A Landau-level droplet of eight spin-polarized fermions at L = 60 with second-level Coulomb repulsion: bounds from smaller clusters

Eight spin-polarized fermions in the plane are restricted to one Landau level, with orbitals of angular momentum 0, 1, 2, … and total angular momentum L = 60, which leaves 3,319 states. A pair of relative angular momentum m (odd) has the energy V_m = [(2m − 1)!!/(2m)!!] (8m − 3)(8m − 11)/[16(2m − 1)(2m − 3)], which is 1/r in the n = 1 level, scaled. Bound the least interaction energy E.

Bounds are rounded outwards (lower ones down, upper ones up), the certificate's constant down, and the first term of each S(x) up. Gaps come from the printed numbers.

The energy is Σ V_m n_m, where n_m ≥ 0 is the mean number of pairs with that m, so conditions on the n_m bound it from below. The m of the 28 pairs sum to 8/2 times the part of L that isn't in the centre of mass, so Σ m n_m ≤ 8·60/2 = 240, a mean m ≤ 60/7. The optimum, on the convex hull of V_m, is n₇ = 6 and n₉ = 22, with V₇ ≈ 0.2184 and V₉ ≈ 0.1913, so E ≥ 6·0.2184 + 22·0.1913 → 5.51.

The guiding-centre structure factor at wave number √x is a mean square. Averaged over directions, that says S(x) = 4 exp(x/2) + Σ n_m L_m(x) ≥ 0, with Laguerre's L_m. With the first term rounded up, that optimum has S(0.4) ≈ 4.89 + 6·(−0.458) + 22·(−0.492) ≈ −8.7. Imposing it at 19 points up to x = 5 gives 6.63, at n₁ ≈ 1.93, n₃ ≈ 0.553, n₅ ≈ 15.99, n₉ ≈ 0.0504, n₁₁ ≈ 0.839 and n₁₇ ≈ 8.63 (rounded afterwards). The rounded certificate is V_m ≥ 0.4068 − 0.0161 m + 0.0774 L_m(0.4) + 0.081 L_m(0.5) + 0.00137 L_m(4) + 0.00121 L_m(5) for m = 1, 3, …, 59, so E ≥ 28·0.4068 − 0.0161·240 − 0.0774·4.89 − 0.081·5.14 − 0.00137·29.56 − 0.00121·48.73 ≥ 6.63.

Clusters give another bound. Let e_k(M) be the least energy of k particles with angular momentum M. Any k of the eight have the same energy per pair as the whole, and a mean internal M ≤ 60(k − 1)/7, so the lower convex hull of e_k over all M ≤ 60 bounds that energy. Only M near the mean are listed, but the hull also takes in the others, bounded by diagonalization or by the hull for k − 1.
k = 3, mean M ≤ 120/7: for M = 13 to 22, e₃ ≥ 0.7437, 0.7316, 0.6518, 0.6518, 0.6419, 0.5885, 0.5885, 0.5809, 0.5409, 0.5409. The hull rests on M = 15 and 18, so E ≥ (28/3)·[(2/7)·0.6518 + (5/7)·0.5885] ≥ 5.66.
k = 4, mean M ≤ 180/7: for M = 21 to 30, e₄ ≥ 1.5102, 1.4134, 1.4134, 1.388, 1.3693, 1.2803, 1.2803, 1.2626, 1.2495, 1.1779. The hull rests on M = 22 and 26, so E ≥ (28/6)·[(1/14)·1.4134 + (13/14)·1.2803] ≥ 6.01.

From above, the best single configuration, in the orbitals 4, 5, 6, 7, 8, 9, 10, 11, has n₁, n₃, …, n₁₅ ≈ 4.66, 3.16, 2.73, 2.80, 3.11, 3.21, 3.16, 2.42 and, from all its unrounded n_m, E ≤ 7.01. Diagonalization gives 2.82, 4.51, 4.85, 3.57, 2.66, 2.05, 1.78, 1.63 and E ≤ 6.90.
bound | largest matrix | E ≥ | gap/6.90 | time
pairs | 1 | 5.51 | 20% | –
pairs and S(x) | 1 | 6.63 | 3.9% | 40 ms
k = 3 | 40 | 5.66 | 18% | 20 ms
k = 4 | 297 | 6.01 | 13% | 0.1 s

For L = 57 to 62, the best of these methods, rerun at each L, put E in [6.83, 7.07], [6.76, 7.01], [6.70, 6.96], [6.63, 6.90], [6.57, 6.86], [6.51, 6.79].